The spin of four strongly repelling electrons on a seven-site cluster with nine bonds

The seven sites have one orbital each, and the nine bonds are 1–2–3–4–5, 1–7, 2–4, 2–5, 2–7 and 4–6. The Hamiltonian is H = −t Σ hᵢⱼ + U Σ nᵢ↑nᵢ↓, where hᵢⱼ = Σσ (c†ᵢσ cⱼσ + h.c.) hops along a bond. Here t = −1, so energies are in units of |t|.

This finite Hubbard model holds four electrons, and E(S) is its lowest energy with total spin S. Which spin does the ground state have at large U, and from which U on can that be proved?

Each U that suffices for the proof is rounded up, as are bounds marked ≤. Ratios come from the printed numbers.

The one-electron levels are −1.83529, −1.66285, −1, 0, 0.16518, 1.31440 and 3.01856. The fully polarized state fills the lowest four, for an energy of −4.4981 at any U. Let T be the hopping, P project on states with no doubly occupied site, and Q = 1 − P. At U = ∞ only PTP is left.

S | multiplets in P | in Q | lowest of T | lowest of PTP
0 | 70 | 126 | −6.9963 | −4.3902
1 | 105 | 105 | −6.3334 | −4.5751
2 | 35 | 0 | −4.4981 | −4.4981

The triplet wins at U = ∞, and since that state feels no repulsion, its energy E* ≈ −4.5751 is an upper bound at every U. For another spin, let γ be the height of PTP above E*, and κ the depth of T below E*, so that Q(H − E*)Q ≥ U − κ. With B = QTP, the Schur complement shows that this spin lies above E* once U > κ + ‖B(PTP − E*)⁻¹B†‖, and more crudely once U > κ + ‖B‖²/γ. For S = 0 the crude value is about 2.4212 + 19.75/0.1849. Keeping all of QHQ gives the exact U at which the spin passes E*. Each value is rounded up and verified (0.05 s in all), and covers every larger U. S = 2 has no states in Q, and stays above E*.

S | κ | γ | ‖B‖² | U that suffices: crude | with the resolvent | with all of QHQ
0 | 2.4212 | 0.1849 | 19.75 | 110 | 22.8 | 18.1

So the ground state is a triplet for every U ≥ 18.1. The crude test asks for 6.1 times that, and the resolvent for 1.26 times. The triplet's own energy is lower at finite U, and an upper bound found at one U holds for all smaller U. Using it in place of E* extends the proof a step at a time.

from U | E(1) ≤ | first other spin to reach it | proved down to U
18.1 | −4.8232 | 0 | 7.91
7.91 | −5.0834 | 0 | 4.73
4.73 | −5.3135 | 0 | 3.21
3.21 | −5.5033 | 0 | 2.36
2.36 | −5.6499 | 0 | 2.04
2.04 | −5.7153 | 0 | 1.91

Together these prove S = 1 for all U ≥ 1.91, and one more step would gain under 3%. Uncertified values of E(S) − E*, for the spins that depend on U, are:

U | S = 0 | S = 1
0.5 | −2.022 | −1.565
1 | −1.669 | −1.403
2 | −1.093 | −1.149
5 | −0.476 | −0.712
10 | −0.157 | −0.420
20 | 0.019 | −0.226
50 | 0.121 | −0.094

Other electron numbers N < 7 go the same way. Near ties at U = ∞ are left undecided.

N | E* | other S | κ | γ | ‖B‖² | U with the resolvent | with all of QHQ
2 | −3.4981 (S = 1) | 0 | 0.1725 | 0.2425 | 13.66 | 5.05 | 1.38
3 | −4.4981 (S = 3/2) | 1/2 | 0.8353 | 0.1531 | 14.46 | 7.41 | 3.56
5 | −4.3330 (S = 5/2) | 1/2 | 3.6633 | 0.1071 | 19.88 | 59.3 | 53.8
5 | the same | 3/2 | 2.0004 | 0.0175 | 14.71 | 155 | 151
6 | −3.019 (S = 0, 1, 2 or 3, within 0.01) | – | – | – | – | – | –